Anisotropic Rabi model: bounds on ⟨a†a⟩

A doublet (σz = ±1, σ₊ = σ₋† = |↑⟩⟨↓|) couples to an untruncated oscillator a. In units of a's quantum,
H = a†a + 0.25σz + (aσ₊ + a†σ₋) + 0.2(a†σ₊ + aσ₋).
Enclose ⟨a†a⟩ in the lowest of the states that H connects to |0,↓⟩ (no quanta).

Bounds are rounded outwards (lower ones down, upper ones up), and pivots are rounded down. Widths come from the printed numbers.

aσ₊ annihilates |0,↓⟩, and a†σ₊ and a†σ₋ alternately generate |0,↓⟩, |1,↑⟩, |2,↓⟩, |3,↑⟩, |4,↓⟩, …. In this chain d(n) = ⟨n|H|n⟩ and β(n) = ⟨n−1|H|n⟩², counting sites from 0.
|2j,↓⟩: d(2j) = 2j − 0.25, β(2j) = 2j.
|2j+1,↑⟩: d(2j+1) = (2j+1) + 0.25 = 2j + 1.25, β(2j+1) = 0.04(2j+1).
Thus d = −0.25, 1.25, 1.75, 3.25, 3.75, 5.25, 5.75, 7.25, … and β = 0, 0.04, 2, 0.12, 4, 0.2, 6, 0.28, ….

The lowest state is a trial state for H + εa†a, whose lowest level therefore obeys E(ε) ≤ E(0) + ε⟨a†a⟩. So E(0) is needed from above, and E(±ε) from below. The state ψ = (100, −34, 24, −3, 2) has Σψ² = 11745 and Σdψ² = −2500 + 1445 + 1008 + 29.25 + 15 = −2.75, and the links subtract 2(3400√0.04 + 816√2 + 72√0.12 + 6√4) ≥ 3741.8, so ⟨H⟩ ≤ (−2.75 − 3741.8)/11745 ≤ −0.3188. Its own value of a†a, (1156 + 1152 + 27 + 16)/11745 ≈ 0.200, is no bound.

For ε = 0.05, d(2j) = 2.1j − 0.25 and d(2j+1) = 2.1j + 1.3. For any weight q > 0, a link can lower the energy by at most qψ(n)² + (β/q)ψ(n−1)², by a completed square. So H ≥ diag R, with R(n) = d(n) − q(n) − β(n+1)/q(n+1) and q(0) = 0. The weights q(2j) = 0.625(2j) and q(2j+1) = 0.625(2j+1) give
R(2j) = 2.1j − 0.25 − 0.625(2j) − 0.064 = 0.85j − 0.314,
R(2j+1) = 2.1j + 1.3 − 0.625(2j+1) − 1.6 = 0.85j − 0.925.
Beyond site 4, R(n) ≥ R(5) = 0.775 ≥ x = −0.3103, so there the pivots of H − x, eliminated inwards by p(n) = d(n) − x − β(n+1)/p(n+1), are at least q(n). From q(5) = 3.125, rounding down:
p(4): 4.2603 − 0.2/3.125 → 4.1963
p(3): 3.7103 − 4/4.1963 → 2.757
p(2): 2.1603 − 0.12/2.757 → 2.1167
p(1): 1.6103 − 2/2.1167 → 0.6654
p(0): 0.0603 − 0.04/0.6654 → 0.0001
All are positive, so E(0.05) ≥ −0.3103.

For ε = −0.05, d(2j) = 1.9j − 0.25 and d(2j+1) = 1.9j + 1.2. The same q gives R(2j) = 0.65j − 0.314 and R(2j+1) = 0.65j − 1.025. Beyond site 4, R(n) ≥ R(5) = 0.275 ≥ x = −0.331, and from q(5) = 3.125:
p(4): 3.881 − 0.2/3.125 → 3.817
p(3): 3.431 − 4/3.817 → 2.383
p(2): 1.981 − 0.12/2.383 → 1.9306
p(1): 1.531 − 2/1.9306 → 0.495
p(0): 0.081 − 0.04/0.495 → 0.0001
So E(−0.05) ≥ −0.331.

Hence ⟨a†a⟩ ≥ (−0.3103 + 0.3188)/0.05 = 0.17 and ⟨a†a⟩ ≤ (−0.3188 + 0.331)/0.05 = 0.244. With more digits in the energies, and ⟨a†a⟩ ≈ 0.203 as the scale:
last site kept | ε | lower | upper | width/⟨a†a⟩
2 | ±0.1 | 0.12 | 2.09 | 9.7
2 | ±0.01 | −0.11 | 0.52 | 3.1
2 | ±0.001 | −2.87 | 3.28 | 30
4 | ±0.1 | 0.15 | 0.29 | 0.69
4 | ±0.01 | 0.195 | 0.211 | 0.079
4 | ±0.001 | 0.188 | 0.218 | 0.15
8 | ±0.1 | 0.15 | 0.29 | 0.69
8 | ±0.01 | 0.197 | 0.210 | 0.064
8 | ±0.001 | 0.2025 | 0.2038 | 0.0064

The curvature −E″(0) ≈ 1.2 adds about 1.2|ε| to the width at small ε, while errors in the energies are divided by |ε|. From the row with last site 8 and ε = ±0.001, 0.2025 ≤ ⟨a†a⟩ ≤ 0.2038.